How a potential on C4 polarizes the rest of thiopyrylium

Thiopyrylium, C₅H₅S⁺, is the planar ring S–CH–CH–CH–CH–CH, numbered 1 to 6 in that order. The ring atoms lie on a circle in the yz plane, with z pointing from its centre to S1 and numbers increasing from +z towards +y, and outside bonds are radial. Its bonds, and their symmetric copies, are S1–C2 = 1.69, C2–C3 = 1.39, C3–C4 = 1.40 and C–H = 1.09 Å. Ĥ is the Coulomb Hamiltonian of 6 π electrons (44 more are frozen) in 6 orbitals: π₁² π₂² π₃² of Hartree–Fock (RHF) in cc-pVDZ, and the 3 virtual π combinations closest to the STO-3G space. Its rounded integrals define a finite-basis problem, not the continuum one. Energies are in Eh, with totals counted from E(RHF) = −589.526 Eh. The Fock levels are π₁ −0.734 (33% on S1), π₂ −0.587 (40% on S1), π₃ −0.575 (28% each on C2 and C6), π₄ −0.097 (29% on C4), π₅ 0.009 (28% each on C3 and C5) and π₆ 0.198 (30% on C4). Percentages are uncertified weights of orbitals on atoms and, below, of vectors in excitations i → a of the RHF determinant (only the largest are listed).

ψ is the lowest of 95 ¹A₁ states (in C₂v), with energy E₀. Let O_b be the number of π electrons on atom b, in Löwdin-orthogonalized projections of the valence STO-3G functions. Adding −εO_a to Ĥ, where a is C4, changes ⟨O_b⟩ by εR_b to first order. Bound R_b, first when b is C2. Bounds are rounded outwards. Widths are taken from the printed bounds; other table entries, intermediate steps and diagnostics use unrounded values.

As an exception, the self-response's ratio to the uncoupled one comes from the printed numbers. Its range is rounded outwards.

R_b = 2⟨f|K⁻¹|g⟩, where K = Ĥ − E₀, and f and g are the parts of O_aψ and O_bψ orthogonal to ψ. An untimed diagonalization, then verified, supplies ψ and the gap in K ⪰ Δ for each symmetry in which f has a part:
symmetry | states | lowest state | Δ | f consists of | ‖f‖ | ‖g‖ | ⟨f, g⟩
¹A₁ | 94 | 72% π₂ → π₄ | 0.275 | 38% π₂ → π₆ and 33% π₂ → π₄ | 0.6042 | 0.4226 | 0.0042

For any x and y, with residuals r = f − Kx and s = g − Ky, J = ⟨f, y⟩ + ⟨x, s⟩ is off by ⟨r|K⁻¹|s⟩. As ‖2K⁻¹ − 1/Δ‖ ≤ 1/Δ, R_b lies in 2J + (⟨r, s⟩ ± ‖r‖‖s‖)/Δ (Barnsley–Robinson). With x = y = 0 this is (0.004160 ± 0.6042×0.4226)/0.275 ≈ [−0.92, 0.95]. Taking x = f/ω, with f's mean excitation energy ω = 0.480, and y likewise, gives 0.0298 + (0.01044 ± 0.1910×0.1130)/0.275 ≈ [−0.02, 0.15]. Later rows make J stationary in larger spaces: the span of O_cψ over all atoms c, or excitations of the determinant. Widths are relative to the uncertified R_b = 0.0832.
x and y | dimension | ms | 2J | centre shift | ± | R_b | relative width | R_a
x = y = 0 | 0 | 0.6 | 0 | 0.015 | 0.929 | [−0.92, 0.95] | 2250% | [0.00, 2.66]
x ∝ f, y ∝ g | 1 | 0.6 | 0.03 | 0.038 | 0.078 | [−0.02, 0.15] | 204% | [1.52, 1.79]
span of all O_cψ | 3 | 0.9 | 0.039 | 0.037 | 0.074 | [0.00, 0.16] | 192% | [1.56, 1.80]
singles | 5 | 0.7 | 0.102 | −0.05 | 0.361 | [−0.31, 0.42] | 877% | [1.36, 2.47]
up to doubles | 30 | 0.9 | 0.093 | −0.01 | 0.244 | [−0.17, 0.33] | 601% | [1.53, 2.22]
up to triples | 63 | 0.8 | 0.0844 | −0.0046 | 0.0224 | [0.057, 0.103] | 55% | [1.686, 1.757]
up to quadruples | 88 | 1 | 0.08325 | −0.00021 | 0.00437 | [0.0786, 0.0874] | 11% | [1.697, 1.709]
up to quintuples | 93 | 0.9 | 0.083154 | 0.00009 | 0.00009 | [0.08315, 0.08334] | 0.23% | [1.69889, 1.69939]

2J is no bound off the diagonal: it is too high in the row 'singles' and too low in 'x ∝ f, y ∝ g'. The 3 vectors made from the correlated ψ give an interval 3.1 times narrower than the 30 excitations of the determinant.

For all atoms, beside the uncertified sum over uncoupled RHF orbitals:
b | bonds from C4 | ⟨f, g⟩ | uncoupled | x ∝ f, y ∝ g | span of all O_cψ | up to quintuples | first of all the trial spaces to fix the sign
C4 | 0 | 0.3651 | 1.507 | [1.52, 1.79] | [1.56, 1.80] | [1.69889, 1.69939] | x ∝ f, y ∝ g
C3, C5 | 1 | −0.1664 | −0.519 | [−0.77, −0.59] | [−0.76, −0.60] | [−0.68800, −0.68786] | x ∝ f, y ∝ g
C2, C6 | 2 | 0.0042 | −0.057 | [−0.02, 0.15] | [0.00, 0.16] | [0.08315, 0.08334] | up to triples
S1 | 3 | −0.0407 | −0.355 | [−0.59, −0.30] | [−0.61, −0.35] | [−0.4904, −0.4892] | x ∝ f, y ∝ g

The signs provably alternate with the number of bonds. The uncoupled estimate has the wrong sign at C2. By the best bounds on R_a, the self-response is 1.12 to 1.13 times the uncoupled one.